A quantum dot of 14 unit cubes in two layers

Layer 1:
· · A ·
B C D ·
E F G ·

Layer 2:
· · · ·
H I J K
L M N ·

Layers are stacked along z, with x to the right and y up the page. Bound the lowest eigenvalue λ of the continuum −∇² in the union of A to N, with ψ = 0 on its surface. Then bound the probabilities of some well-occupied cubes.

Bounds, including those on probabilities, are rounded outwards (lower ones down, upper ones up). Gaps and the probabilities' ranges come from the printed bounds.

Enlarging the dot lowers λ, so the enclosing 4×3×2 box gives λ ≥ π²(1/16 + 1/9 + 1/4) ≥ 4.180. The ball of the same volume 14, with a radius just under 1.4952, lies lower too (Faber–Krahn), so λ ≥ π²/1.4952² ≥ 4.414. Along a wall-to-wall chord of length ℓ, the kinetic energy is at least π²/ℓ² per unit probability. Summed over the axis-parallel chords through a point, 1/ℓ² is 1/9 + 1/9 + 1/4 = 17/36 in D and G; 1/16 + 1/4 + 1/4 = 9/16 in H, I and J; 1/9 + 1/4 + 1/4 = 11/18 in B, C, E, F, L, M and N; 1/16 + 1 + 1 = 33/16 in K; 1/9 + 1 + 1 = 19/9 in A. So λ ≥ 17π²/36 ≥ 4.660.

A plane section, which costs at least its own lowest level (certified separately), can replace two of the chords. Each cube then pays for its section and for the chord normal to it.

normal | sections and their lower bounds | a cheapest cube | λ ≥
x | ADGJN 4.69; BEHL, CFIM 4.93; K 19.73 | J: 4.69 + π²/16 | 5.30
y | BCDHIJK 3.49; EFGLMN 3.56; A 19.73 | D: 3.49 + π²/9 | 4.58
z | ABCDEFG 3.47; HIJKLMN 3.49 | B: 3.47 + π²/4 | 5.93

The inscribed 3×2×2 box BCDEFGHIJLMN gives λ ≤ 11π²/18 ≤ 6.032. A better trial state mixes the normalized ground states of three boxes, each extended by zero: u₁ on BCDEFGHIJLMN (3×2×2, level 6.032), u₂ on HIJK (4×1×1, level 20.36) and u₃ on ADG (1×3×1, level 20.84). Where they overlap, (∫uᵢuⱼ, ∫∇uᵢ·∇uⱼ) is (0.321, 1.79) for u₁u₂; (0.174, 0.812) for u₁u₃. These are rounded to the safe side, and ψ = 100u₁ + u₂ + 2u₃ has ∫ψ² ≥ 10138.8 and ∫|∇ψ|² ≤ 61106.52, so λ ≤ 6.027.

Hersch's method gives each shared face its own number p, and adds p∫ψ² over that face to the energy on one side and −p∫ψ² on the other, which changes nothing in total. Each cube then separates into intervals with these Robin coefficients at their ends (∞ at walls), and λ is at least the lowest cube's level. The table gives each interval's two coefficients and its ground state, with rounded constants and coordinates measured within the cube, and adds up the exact levels, each rounded down.

cube | x ends: ground state | y | z | level ≥
A | (∞, ∞): sin(πx) | (−3.71, ∞): sinh(3.71(1−y)) | (∞, ∞): sin(πz) | 9.869 − 13.731 + 9.869 = 6.007
B | (∞, −0.63): sin(1.02x) | (0, ∞): cos(πy/2) | (∞, −0.01): sin(1.56z) | 1.031 + 2.467 + 2.447 = 5.945
C | (0.63, 0.32): cos(0.928x − 0.60) | (0.04, ∞): sin(1.60(1−y)) | (∞, 0.03): sin(1.59z) | 0.861 + 2.546 + 2.527 = 5.934
D | (−0.32, ∞): sin(1.34(1−x)) | (0.05, 3.71): sin(1.28(1−y) + 0.33) | (∞, 0.03): sin(1.59z) | 1.783 + 1.633 + 2.527 = 5.943
E | (∞, −0.65): sin(0.990x) | (∞, 0): sin(πy/2) | (∞, 0.01): sin(1.58z) | 0.979 + 2.467 + 2.487 = 5.933
F | (0.65, 0.55): cos(1.04x − 0.56) | (∞, −0.04): sin(1.54y) | (∞, 0): sin(πz/2) | 1.087 + 2.386 + 2.467 = 5.940
G | (−0.55, ∞): sin(1.11(1−x)) | (∞, −0.05): sin(1.54y) | (∞, −0.06): sin(1.53z) | 1.234 + 2.366 + 2.345 = 5.945
H | (∞, −0.65): sin(0.990x) | (0, ∞): cos(πy/2) | (0.01, ∞): sin(1.58(1−z)) | 0.979 + 2.467 + 2.487 = 5.933
I | (0.65, 0.5): cos(1.02x − 0.57) | (0.01, ∞): sin(1.58(1−y)) | (−0.03, ∞): sin(1.55(1−z)) | 1.043 + 2.487 + 2.407 = 5.937
J | (−0.5, 3.71): sin(0.800(1−x) + 0.21) | (0.22, ∞): sin(1.70(1−y)) | (−0.03, ∞): sin(1.55(1−z)) | 0.639 + 2.888 + 2.407 = 5.934
K | (−3.71, ∞): sinh(3.71(1−x)) | (∞, ∞): sin(πy) | (∞, ∞): sin(πz) | −13.731 + 9.869 + 9.869 = 6.007
L | (∞, −0.63): sin(1.02x) | (∞, 0): sin(πy/2) | (−0.01, ∞): sin(1.56(1−z)) | 1.031 + 2.467 + 2.447 = 5.945
M | (0.63, 0.5): cos(1.01x − 0.56) | (∞, −0.01): sin(1.56y) | (0, ∞): cos(πz/2) | 1.028 + 2.447 + 2.467 = 5.942
N | (−0.5, ∞): sin(1.17(1−x)) | (∞, −0.22): sin(1.42y) | (0.06, ∞): sin(1.61(1−z)) | 1.358 + 2.007 + 2.585 = 5.950

Hence λ ≥ 5.933, set by E and H, which beats the planes' 5.93. Subdividing tightens this. Each row below uses the optimal p on its grid for the lower bound, and Rayleigh–Ritz with piecewise triquadratic functions for the upper one. Graded parts grow as 1:3:5 from both ends.

parts per side | numbers p | functions | lower | upper | gap/upper | time
1 | 22 | 49 | 5.940 | 6.040 | 1.7% | 10 ms
2 equal | 256 | 611 | 5.958 | 5.995 | 0.62% | 60 ms
4 equal | 2368 | 5959 | 5.972 | 5.990 | 0.30% | 0.7 s
4 graded | 2368 | 5959 | 5.977 | 5.989 | 0.20% | 0.5 s
6 graded | 8352 | 21419 | 5.9820 | 5.9873 | 0.089% | 6.0 s

Add a potential ±v where the ground state has probability P. As a trial state it gives λ(±v) ≤ λ ± vP, so with λ ≤ 5.9873, Hersch's lower bounds on λ(+v) and λ(−v) confine P.

place | v | λ(+v) ≥ | λ(−v) ≥ | proved range of P | best trial state
C | 1 | 6.1213 | 5.8172 | 13.4% to 17.1% | 15.2%
I | 1 | 6.1200 | 5.8187 | 13.2% to 16.9% | 15.1%
F | 1 | 6.1180 | 5.8207 | 13.0% to 16.7% | 14.9%